A band-filling lower bound for the infinite-U Hubbard model on the square lattice at n = 1/4

Spin-½ electrons move on an infinite two-dimensional lattice, and the operators c are projected so that no site is doubly occupied. The bond vectors, in the lattice basis, are (1,0), (0,1). Each site has four bonds.

  H = −Σ_bonds t T_ij,

with T_ij = Σ_σ (c†_iσ c_jσ + h.c.) and n_i = n_i↑ + n_i↓. Here t = 1. There are n = 1/4 electrons per site, and e is the ground-state energy per site. How well does Pauli's principle for the projected operators bound e?

Bounds are rounded outwards (lower ones down, upper ones up), and a tiny safety margin can shift even round values. Gaps come from the printed numbers.

All sites are equivalent, so a ground state averaged over lattice symmetries and spin rotations has ⟨n_iσ⟩ = 1/8. The projected operators obey {c_iσ, c†_jσ} = δ_ij (1 − n_i,−σ), so a level ε of the hopping matrix holds at most 7/8 of an electron of each spin. For any μ,
  e ≥ 0.25μ + 2 avg f(ε), with f = min(0, τ) and τ = (7/8)(ε − μ),
where avg is the mean over the levels.

The band is ε = −2 cos k₁ − 2 cos k₂. Let w sum the products of t over the walks of j steps from the origin to each site. By j:
    1: 1 on (−1,0), (0,−1), (0,1), (1,0). Σw² = 4.
    2: 4 on (0,0); 2 on (−1,−1), (−1,1), (1,−1), (1,1); 1 on (−2,0), (0,−2), (0,2), (2,0). Σw² = 36.
    3: 9 on (−1,0), (0,−1), (0,1), (1,0); 3 on (−2,−1), (−2,1), (−1,−2), (−1,2), (1,−2), (1,2), (2,−1), (2,1); 1 on (−3,0), (0,−3), (0,3), (3,0). Σw² = 400.
    4: 36 on (0,0); 24 on 4 sites; 16 on 4 sites; 6 on 4 sites; 4 on 8 sites; 1 on 4 sites. Σw² = 4900.
    5: 100 on 4 sites; 50 on 8 sites; 25 on 4 sites; 10 on 8 sites; 5 on 8 sites; 1 on 4 sites. Σw² = 63504.
    6: 400 on (0,0); 300 on 4 sites; 225 on 4 sites; 120 on 4 sites; 90 on 8 sites; 36 on 4 sites; 20 on 4 sites; 15 on 8 sites; 6 on 8 sites; 1 on 4 sites. Σw² = 853776.
The moment M_j = avg ε^j is (−1)^j w at the start, and M_2j = Σw². So M_2 = 4, M_4 = 36, M_6 = 400 and M_8 = 4900, and odd ones vanish.

A site's |t| add up to 4, so x = ε/4 lies in [−1, 1], and any polynomial p(x) ≤ f there gives a bound. It suffices that p ≤ 0 and p ≤ τ, which exact root isolation confirms. The mean of x^j is M_j/4^j, shown rounded where it is long.
  μ = −4: τ = 0.875ε + 3.5, p = −0.001, and −1 + 2(−0.001) gives e ≥ −1.0020.
  μ = −2.5: τ = 0.875ε + 2.1875, p = −0.68x⁴ + 0.725x³ − 0.06x² − 0.071x − 0.007, and −0.625 + 2(−0.007 − 0.06 × 0.25 − 0.68 × 0.14063) gives e ≥ −0.8603.
  μ = −2.7: τ = 0.875ε + 2.3625, p = −0.407x⁶ + 0.777x⁵ − 0.368x⁴ − 0.061x³ + 0.056x² − 0.003, and −0.675 + 2(−0.003 + 0.056 × 0.25 − 0.368 × 0.14063 − 0.407 × 25/256) gives e ≥ −0.8360.
For the last, with each entry rounded from its exact value:
ε | τ | f | p
−4 | −1.138 | −1.138 | −1.438
−3 | −0.263 | −0.263 | −0.319
−2 | 0.613 | 0 | −0.035
−1 | 1.488 | 0 | −0.001
0 | 2.363 | 0 | −0.003
1 | 3.238 | 0 | −0.001
2 | 4.113 | 0 | −0.002
3 | 4.988 | 0 | −0.002
4 | 5.863 | 0 | −0.006

Upper bounds come from trial states. Uncorrelated sites, filled at random, have energy 0. A Fermi sea with one fixed spin direction on each site (a net spin of 0.12 per site) gives e ≤ −0.6563. Separate strips holding 7/8 of the bonds, in matrix-product states of bond dimension 120, give e ≤ −0.6601. A gap is the distance from a lower bound to −0.6601, relative to the energy 0.6601 gained over the uncorrelated sites.

Higher degrees use longer walks:
highest degree allowed | μ | lower bound | gap | seconds
2 | −4 | −1.0020 | 52% | 0.2
4 | −2.5 | −0.8603 | 30% | 0.1
6 | −2.7 | −0.8360 | 27% | <0.1
8 | −2.47 | −0.8181 | 24% | 0.2
12 | −2.46 | −0.8052 | 22% | 0.2
16 | −2.46 | −0.8008 | 21% | 0.2
24 | −2.4 | −0.7964 | 21% | 0.3

Without the projection, the degree-24 bound on the free band is −0.8205, a gap of 24%.

Anderson's bound instead spreads one cell of H − μN over equivalent terms of an operator h on the sites 01 02 10 11 12 21, numbered from 1, and takes its lowest level over all particle numbers. Sites are named by position, so 10 is the site at (1,0). The best weights, at μ = −2.53, round to
  h = −0.4(T_12 + T_25)/2 − 0.9(T_14 + T_45)/2 − 0.7(T_34 + T_46)/2 + 0.79(n_1 + n_5)/2 + 0.25 n_2 + 0.37(n_3 + n_6)/2 + 1.12 n_4.
With 0, 1, 2, … electrons the lowest levels are about 0.00, −0.256, −0.256, −0.03, 0.29, 0.90, 2.53. The proved minimum gives e ≥ −0.2565 − 2.53 × 0.25 = −0.8890. A separate certificate, not shown, has less rounded coefficients, and its own minimum over all particle numbers gives −0.8889.
Below, n varies, and new upper bounds are from mean-field states.
n | no projection | degree 24 | cluster | upper bound
1/8 | −0.4547 | −0.4517 | −0.5001 | −0.4080
1/4 | −0.8205 | −0.7964 | −0.8889 | −0.6601
1/2 | −1.3207 | −1.1330 | −1.1545 | −0.8105
3/4 | −1.5699 | −0.9970 | −0.8562 | −0.6563
7/8 | −1.6222 | −0.6941 | −0.5001 | −0.4080
The cluster beats the degree-24 bound at n = 3/4 and 7/8.

Result: −0.7964 ≤ e ≤ −0.6601, a gap of 21%. The lower bound comes from band filling at degree 24, by a separate certificate that is not shown.